Sum-rule bounds on the Van Vleck susceptibility of H₂SiS

H₂SiS is planar (yz), with Si–S in that order along the twofold axis z. It has Si–H = 1.49 Å, Si–S = 1.96 Å and ∠HSiS = 125°. Ĥ is the Coulomb Hamiltonian of 8 electrons (24 more are frozen) in 8 orbitals: 3b₂² 9a₁² 3b₁² 4b₂² of Hartree–Fock (RHF) in aug-cc-pVDZ, and the 4 virtual combinations spanning their coupled response to a magnetic field along z. Its rounded integrals define a finite-basis problem, not the continuum one. Energies are in Eh, with totals counted from E(RHF) = −687.630 Eh. The Fock levels are 3b₂ −0.534 (58% on H), 9a₁ −0.468 (65% on S), 3b₁ −0.376 (76% on S), 4b₂ −0.360 (90% on S), v₁ 0.023 (73% on Si), v₂ 0.334, v₃ 0.434 and v₄ 0.515. Percentages are uncertified weights of orbitals on sets of like atoms and, below, of vectors in excitations i → a of the RHF determinant (only the largest are listed).

ψ is the lowest of 480 ¹A₁ states (in C₂v). An excited state n, at ω above it, has strength s = |⟨n|L_z|ψ⟩|², with the electrons' angular momentum taken about the centre of nuclear charge. Bound ξ_zz = ½Σs/ω in atomic units, from the sums m_k = Σsωᵏ, which are expectation values in ψ, and a sharp floor under ω. Bounds are rounded outwards. Widths are taken from the printed bounds; other table entries, intermediate steps and diagnostics use unrounded values.

L_z takes ψ into 444 excited ¹A₂ states, as 38% 3b₂ → v₁, 25% 3b₂ → v₃ and 22% 4b₂ → v₁. The lowest (93% 4b₂ → v₁) has ω ≥ Δ = 0.124. Both ψ and Δ come from an untimed diagonalization, and are then verified. The sums are m₀ = 2.85492, m₁ = 1.07098, m₂ = 0.533055 and m₃ = 0.320672. Putting every ω at Δ gives Unsöld's ξ_zz ≤ ½m₀/Δ = 1.4275/0.124 ≈ 11.6. The mean is a₁ = m₁/m₀ = 0.37513, so by convexity ξ_zz ≥ 1.4275/0.37513 ≈ 3.80. With the variance b₁² = m₂/m₀ − a₁² ≈ 0.04599, the worst case is a 2×2 matrix with elements a₁, b₁ and a* that has one level at Δ. That needs a* = 0.124 + 0.04599/(0.37513 − 0.124) ≈ 0.3071, so ξ_zz ≤ 1.4275/(0.37513 − 0.04599/0.3071) ≈ 6.34. From m₃ the true element is a₂ ≈ 0.5442, and 1.4275/(0.37513 − 0.04599/0.5442) ≈ 4.91 is a lower bound again. In general the sums through m_2k fix k Lanczos steps, and ξ_zz = ½m₀/(a₁ − b₁²/(a₂ − b₂²/…)). As the derivatives of 1/ω alternate in sign, this is too low when cut off after a_k (Gauss), and too high when closed by the a* that puts a pole at Δ (Radau):
k | a_k | b_k | a* | ξ_zz ≥ | ≤ | width/middle
1 | 0.3751 | 0.2144 | 0.3071 | 3.80 | 6.34 | 50%
2 | 0.5442 | 0.2582 | 0.4052 | 4.91 | 5.62 | 13%
3 | 0.8725 | 0.5421 | 0.7528 | 5.15 | 5.46 | 5.8%
4 | 0.9870 | 0.5006 | 1.194 | 5.33 | 5.44 | 2.0%
5 | 1.615 | 0.6676 | 1.183 | 5.395 | 5.427 | 0.59%
6 | 1.761 | 0.8827 | 1.472 | 5.413 | 5.425 | 0.22%
7 | 2.241 | 0.9804 | 1.373 | 5.4195 | 5.4238 | 0.079%
8 | 2.403 | 1.093 | 1.284 | 5.4213 | 5.4234 | 0.039%
9 | 2.787 | 1.310 | 1.266 | 5.42196 | 5.42296 | 0.018%

The 9 steps take 2 ms. At k = 2, Gauss puts the rounded strengths 1.951 at 0.229 and 0.904 at 0.690, and Radau 0.809 at 0.124, 1.628 at 0.388 and 0.418 at 0.813. The uncertified spectrum's main lines are 0.621 at 0.125 (93% 4b₂ → v₁), 1.23 at 0.293 (85% 3b₂ → v₁) and 0.533 at 0.697 (79% 3b₂ → v₃). Radau's pole at Δ gives 58% of its bound, and the real level 46% of ξ_zz. The upper side has 28% of the unrounded slack.

For comparison, coupled Hartree–Fock with all electrons and all of aug-cc-pVDZ gives ξ_zz = 5.99 (uncertified).

Changing Si–S from 1.96 Å, with new orbitals:
Si–S | Δ | m₀ | a₁ | b₁ | ξ_zz at k = 1 | at k = 9
1.70 Å | 0.167 | 2.903 | 0.3928 | 0.222 | [3.69, 5.49] | [5.00401, 5.00421]
2.30 Å | 0.084 | 2.844 | 0.3573 | 0.205 | [3.97, 7.87] | [6.1651, 6.1680]
2.60 Å | 0.081 | 2.872 | 0.3541 | 0.187 | [4.05, 7.69] | [5.6120, 5.6141]

So ξ_zz is higher at 2.30 Å than at any other value shown.